Density-matrix bounds for formaldoxime (H₂CNOH) as the C–N bond stretches, (8e, 8o)

The model geometry is planar Cs, with these bond lengths in Å: C–N 1.26; N–O 1.39; C–H1 1.09; C–H2 1.08; O–H3 0.97. Angles: O–N–C 116°, H1–C–N 124°, H2–C–N 116°, H3–O–N 105°. Dihedrals: O–N–C–H1 0°, H3–O–N–C 180°. From there C–N is set to r = 1.1, 1.26, 1.5, 1.8, 2.1, 2.5 and 3.1 Å, the pieces moving rigidly. At each point H is the Coulomb Hamiltonian of 8 electrons in the 8 natural orbitals of a ¹A′ CASSCF/def2-SVP solution, with 8 inner orbitals (7 a′, 1 a″) kept full. This finite model is defined by its integrals in double precision, and its lower bounds say nothing about the continuum.

Orbitals at 1.26 Å (Cs labels; main atomic weights):
1 (a′): σ(C–N); N 2p 46%, C 2p 28%
2 (a′): σ(O–H3); O 2p 59%, H3 1s 26%
3 (a′): σ(N–O); O 2p 55%, N 2p 38%
4 (a″): π(C–N); N 2p 52%, C 2p 47%
5 (a″): π*(C–N); C 2p 51%, N 2p 44%
6 (a′): σ*(N–O); N 2p 40%, O 2p 32%
7 (a′): σ*(O–H3); H3 1s 58%, O 2p 22%, non-valence 10%
8 (a′): σ*(C–N); C 2p 29%, N 2p 28%, C 2s 23%

E(r) is H's lowest singlet eigenvalue, in millihartree (mEh) from −168.709 hartree. The correlation energy will mean its depth below the restricted Hartree–Fock solution of H that is reached from Φ, the closed-shell determinant of these orbitals with most weight in that state. How do the lower bounds hold up along this path, and do MP2 or coupled cluster fall below them?

Energy bounds are rounded outwards (lower ones down, upper ones up), and MP2, CCSD and CCSD(T) energies towards E. The bounds' gaps, and the percentages that follow, come from the printed numbers.

⟨H⟩ is linear in the one- and two-electron density matrices (the moments), so its minimum under conditions that every state obeys is a lower bound, here certified in interval arithmetic. The minimizing moments are called the optimum. With annihilators a, occupations n = a†a and their total N, ⟨B†B⟩ ≥ 0 for any linear combination B of monomials aa (D), a†a† (Q) or a†a (G). For aaa (T1) or a†aa (T2), the three-electron terms cancel in ⟨B†B + BB†⟩ ≥ 0. The moments are spin-invariant, and obey the sum rules ⟨X(N − 8)⟩ = ⟨XS_z⟩ = 0 for X = 1 or a†a.

Full CI gives the trial state Ψ (¹A′), which is numerically exact, so the gaps below are the lower bounds' own slack.
r | natural occupations | weight of Φ | correlation energy | E ≤
1.1 Å | 1.99 1.98 1.97 1.96 0.04 0.03 0.02 0.01 | 0.95 | 115 | −69.081
1.26 Å | 1.98 1.98 1.96 1.93 0.07 0.04 0.02 0.02 | 0.93 | 132 | −131.661
1.5 Å | 1.98 1.96 1.96 1.85 0.15 0.04 0.03 0.02 | 0.88 | 164 | −95.570
1.8 Å | 1.98 1.96 1.91 1.69 0.31 0.10 0.04 0.02 | 0.78 | 214 | −12.426
2.1 Å | 1.98 1.96 1.76 1.44 0.55 0.24 0.04 0.02 | 0.62 | 257 | 44.406
2.5 Å | 1.98 1.96 1.45 1.17 0.83 0.55 0.04 0.02 | 0.38 | 244 | 71.999
3.1 Å | 1.98 1.96 1.17 1.04 0.96 0.83 0.04 0.02 | 0.24 | 242 | 78.047

Lower bounds, with each gap as a share of the correlation energy:
r | DQ | DQG | DQG+T1 | DQG+T1+T2
1.1 Å | −465 (344%) | −75.92 (5.9%) | −70.897 (1.6%) | −69.347 (0.23%)
1.26 Å | −690 (423%) | −140.02 (6.3%) | −134.12 (1.9%) | −132.042 (0.29%)
1.5 Å | −1039 (575%) | −106.94 (6.9%) | −99.31 (2.3%) | −96.258 (0.42%)
1.8 Å | −1213 (561%) | −28.12 (7.3%) | −17.52 (2.4%) | −13.748 (0.62%)
2.1 Å | −1268 (511%) | 29.24 (5.9%) | 39.52 (1.9%) | 42.849 (0.61%)
2.5 Å | −1310 (566%) | 58.21 (5.7%) | 69.03 (1.2%) | 71.206 (0.33%)
3.1 Å | −1362 (595%) | 67.73 (4.3%) | 76.205 (0.76%) | 77.688 (0.15%)
mean seconds | 0.2 | 0.3 | 0.8 | 5.5

Next is the DQG optimum, uncertified. An eigenvalue is the least value of a condition's mean square over B with coefficients of norm 1 (– if above −10⁻⁵).
r | DQG gap | largest difference from Ψ's occupations | T1 eigenvalue | T2 eigenvalue | gap closed by T1
1.1 Å | 6.839 | 0.0049 | −0.0041 | −0.0064 | 73%
1.26 Å | 8.359 | 0.0083 | −0.0053 | −0.0082 | 71%
1.5 Å | 11.37 | 0.016 | −0.0071 | −0.012 | 67%
1.8 Å | 15.694 | 0.010 | −0.013 | −0.023 | 68%
2.1 Å | 15.166 | 0.039 | −0.022 | −0.035 | 68%
2.5 Å | 13.789 | 0.036 | −0.048 | −0.079 | 78%
3.1 Å | 10.317 | 0.036 | −0.061 | −0.10 | 82%

At 1.26 Å, Ψ has the leading weights |22220000⟩ 0.927, |22202000⟩ 0.029, |22020200⟩ 0.012 (digits are occupations of that point's natural orbitals, in order). The DQG optimum violates T2, for example on orbitals 3 [σ(N–O)], 4 [π(C–N)], 5 [π*(C–N)] and 6 [σ*(N–O)]. Take B₁ = a†₅↓a₆↓a₆↑ and B₂ = a†₄↑a₆↑a₃↑ (braces are anticommutators).
rounded mean of | Ψ | DQG
{B₁†, B₁} = (1−n₅↓)n₆↑n₆↓ + n₅↓(1−n₆↑)(1−n₆↓) = n₅↓ − n₅↓n₆↑ − n₅↓n₆↓ + n₆↑n₆↓ | 0.0473 | 0.0477
{B₂†, B₂} = n₃↑(1−n₄↑)n₆↑ + (1−n₃↑)n₄↑(1−n₆↑) | 0.0016 | −0.0002
{B₁†, B₂} = −[n₆↑ + (1−n₆↑)]a†₄↑a†₆↓a₅↓a₃↑ = −a†₄↑a†₆↓a₅↓a₃↑ | 0.0047 | 0.0102
The last column's −0.0002 for B₂ is already impossible, and the cross term makes it worse. For B = B₁ − 3B₂, ⟨B†B + BB†⟩ = 0.0477 − 9×0.0002 − 6×0.0102 = −0.0153, against 0.0335 in Ψ. Alone, this 2×2 block gives E ≥ −139.92, closing 1.2% of the gap.

That optimum also violates T1, for example on orbitals 3 [σ(N–O)], 4 [π(C–N)], 5 [π*(C–N)] and 6 [σ*(N–O)]. Take B₁ = a₆↓a₆↑a₄↑ and B₂ = a₆↑a₅↓a₃↑.
rounded mean of | Ψ | DQG
{B₁†, B₁} = n₄↑n₆↑n₆↓ + (1−n₄↑)(1−n₆↑)(1−n₆↓) = 1 − n₄↑ − n₆↑ − n₆↓ + n₄↑n₆↑ + n₄↑n₆↓ + n₆↑n₆↓ | 0.0473 | 0.0487
{B₂†, B₂} = n₃↑n₅↓n₆↑ + (1−n₃↑)(1−n₅↓)(1−n₆↑) | 0.0016 | −0.0001
{B₁†, B₂} = −[n₆↑ + (1−n₆↑)]a†₄↑a†₆↓a₅↓a₃↑ = −a†₄↑a†₆↓a₅↓a₃↑ | 0.0047 | 0.0102
The last column's −0.0001 for B₂ is already impossible, and the cross term makes it worse. For B = B₁ − 3B₂, ⟨B†B + BB†⟩ = 0.0487 − 9×0.0001 − 6×0.0102 = −0.0134, against 0.0335 in Ψ. Alone, this 2×2 block gives E ≥ −139.94, closing 1.0% of the gap.

At 1.8 Å, where the DQG gap is largest in mEh, Ψ has the leading weights |22220000⟩ 0.782, |22202000⟩ 0.126, |22111100⟩ 0.030. The DQG optimum violates T2, for example on orbitals 3 [σ(C–N)], 4 [π(C–N)] and 6 [σ*(C–N)]. Take B₁ = a†₆↓a₆↑a₃↑ and B₂ = a†₄↓a₄↑a₃↑.
rounded mean of | Ψ | DQG
{B₁†, B₁} = n₃↑n₆↑(1−n₆↓) + (1−n₃↑)(1−n₆↑)n₆↓ = n₆↓ + n₃↑n₆↑ − n₃↑n₆↓ − n₆↑n₆↓ | 0.012 | 0.006
{B₂†, B₂} = n₃↑n₄↑(1−n₄↓) + (1−n₃↑)(1−n₄↑)n₄↓ | 0.002 | −0.001
{B₁†, B₂} = [n₃↑ + (1−n₃↑)]a†₄↓a†₆↑a₆↓a₄↑ = a†₄↓a†₆↑a₆↓a₄↑ | 0.004 | 0.008
The last column's −0.001 for B₂ is already impossible, and the cross term makes it worse. For B = B₁ − B₂, ⟨B†B + BB†⟩ = 0.006 − 0.001 − 2×0.008 = −0.011, against 0.006 in Ψ. Alone, this 2×2 block gives E ≥ −27.72, closing 2.5% of the gap.

That optimum also violates T1, for example on orbitals 3 [σ(C–N)], 4 [π(C–N)], 5 [π*(C–N)] and 6 [σ*(C–N)]. Take B₁ = a₆↑a₃↓a₃↑ and B₂ = a₅↓a₄↑a₃↑.
rounded mean of | Ψ | DQG
{B₁†, B₁} = n₃↑n₃↓n₆↑ + (1−n₃↑)(1−n₃↓)(1−n₆↑) = 1 − n₃↑ − n₃↓ − n₆↑ + n₃↑n₃↓ + n₃↑n₆↑ + n₃↓n₆↑ | 0.002 | 0.000
{B₂†, B₂} = n₃↑n₄↑n₅↓ + (1−n₃↑)(1−n₄↑)(1−n₅↓) | 0.002 | 0.000
{B₁†, B₂} = [n₃↑ + (1−n₃↑)]a†₃↓a†₆↑a₅↓a₄↑ = a†₃↓a†₆↑a₅↓a₄↑ | −0.001 | −0.005
In the last column B₁ has a mean square of about zero, which by Cauchy–Schwarz leaves no room for such a cross term. For B = B₁ + B₂, ⟨B†B + BB†⟩ = 0.000 + 0.000 − 2×0.005 = −0.010, against 0.002 in Ψ. Alone, this 2×2 block gives E ≥ −27.74, closing 2.4% of the gap.

At 3.1 Å, Ψ has the leading weights |22220000⟩ 0.241, |22111100⟩ 0.227, |22202000⟩ 0.213. The DQG optimum violates T1, for example on orbitals 3 [σ(C–N)], 4 [π(C–N)], 5 [π*(C–N)] and 6 [σ*(C–N)]. Take B₁ = a₅↓a₅↑a₃↑ and B₂ = a₆↓a₅↑a₄↑.
rounded mean of | Ψ | DQG
{B₁†, B₁} = n₃↑n₅↑n₅↓ + (1−n₃↑)(1−n₅↑)(1−n₅↓) = 1 − n₃↑ − n₅↑ − n₅↓ + n₃↑n₅↑ + n₃↑n₅↓ + n₅↑n₅↓ | 0.374 | 0.482
{B₂†, B₂} = n₄↑n₅↑n₆↓ + (1−n₄↑)(1−n₅↑)(1−n₆↓) | 0.156 | 0.018
{B₁†, B₂} = [n₅↑ + (1−n₅↑)]a†₃↑a†₅↓a₆↓a₄↑ = a†₃↑a†₅↓a₆↓a₄↑ | −0.241 | −0.172
In the last column the cross term's size exceeds the Cauchy–Schwarz limit √(0.482×0.018) = 0.093. For B = B₁ + 2B₂, ⟨B†B + BB†⟩ = 0.482 + 4×0.018 − 4×0.172 = −0.134, against 0.034 in Ψ. Alone, this 2×2 block, the better of two tried, gives E ≥ 67.93, closing 1.9% of the gap.

MP2, CCSD (iterated from the CISD amplitudes) and CCSD(T) are floating-point values for the same H, on the restricted Hartree–Fock solution that Φ relaxes to. A value below a lower bound is marked with the first rung that shows it. A – means that the method was not run, the reference being too poor, or did not converge. Unmarked values lie above E.
r | HOMO–LUMO gap (hartree) | MP2 | CCSD | CCSD(T)
1.1 Å | 0.93 | −45.2 | −68.72 | −68.85
1.26 Å | 0.74 | −104.5 | −131.08 | −131.25
1.5 Å | 0.54 | −63.8 | −94.19 | −94.43
1.8 Å | 0.40 | 21.1 | −8.9 | −9.2
2.1 Å | 0.36 | 208.8 | 61.5 | −37.3 < DQG
2.5 Å | 0.42 | 261.2 | – | –
3.1 Å | 0.45 | 267.3 | – | –
CCSD(T) is below this H's exact energy at 2.1 Å, by at least 42.849 − (−37.3) = 80.149 mEh (31% of the correlation energy).

One point's lower bound and another's upper bound enclose E(3.1 Å) − E(1.26 Å), which the trial energies put at 209.708.
conditions | at least | at most | width over that
DQG | 67.73 − (−131.661) = 199.391 | 78.047 − (−140.02) = 218.067 | 8.9%
DQG+T1 | 76.205 − (−131.661) = 207.866 | 78.047 − (−134.12) = 212.167 | 2.1%
DQG+T1+T2 | 77.688 − (−131.661) = 209.349 | 78.047 − (−132.042) = 210.089 | 0.35%
DQG proves that 1.26 Å is the lowest of these points in this orbital space, whereas DQ cannot rule out 1.1 Å, 1.5 Å, 1.8 Å, 2.1 Å, 2.5 Å or 3.1 Å.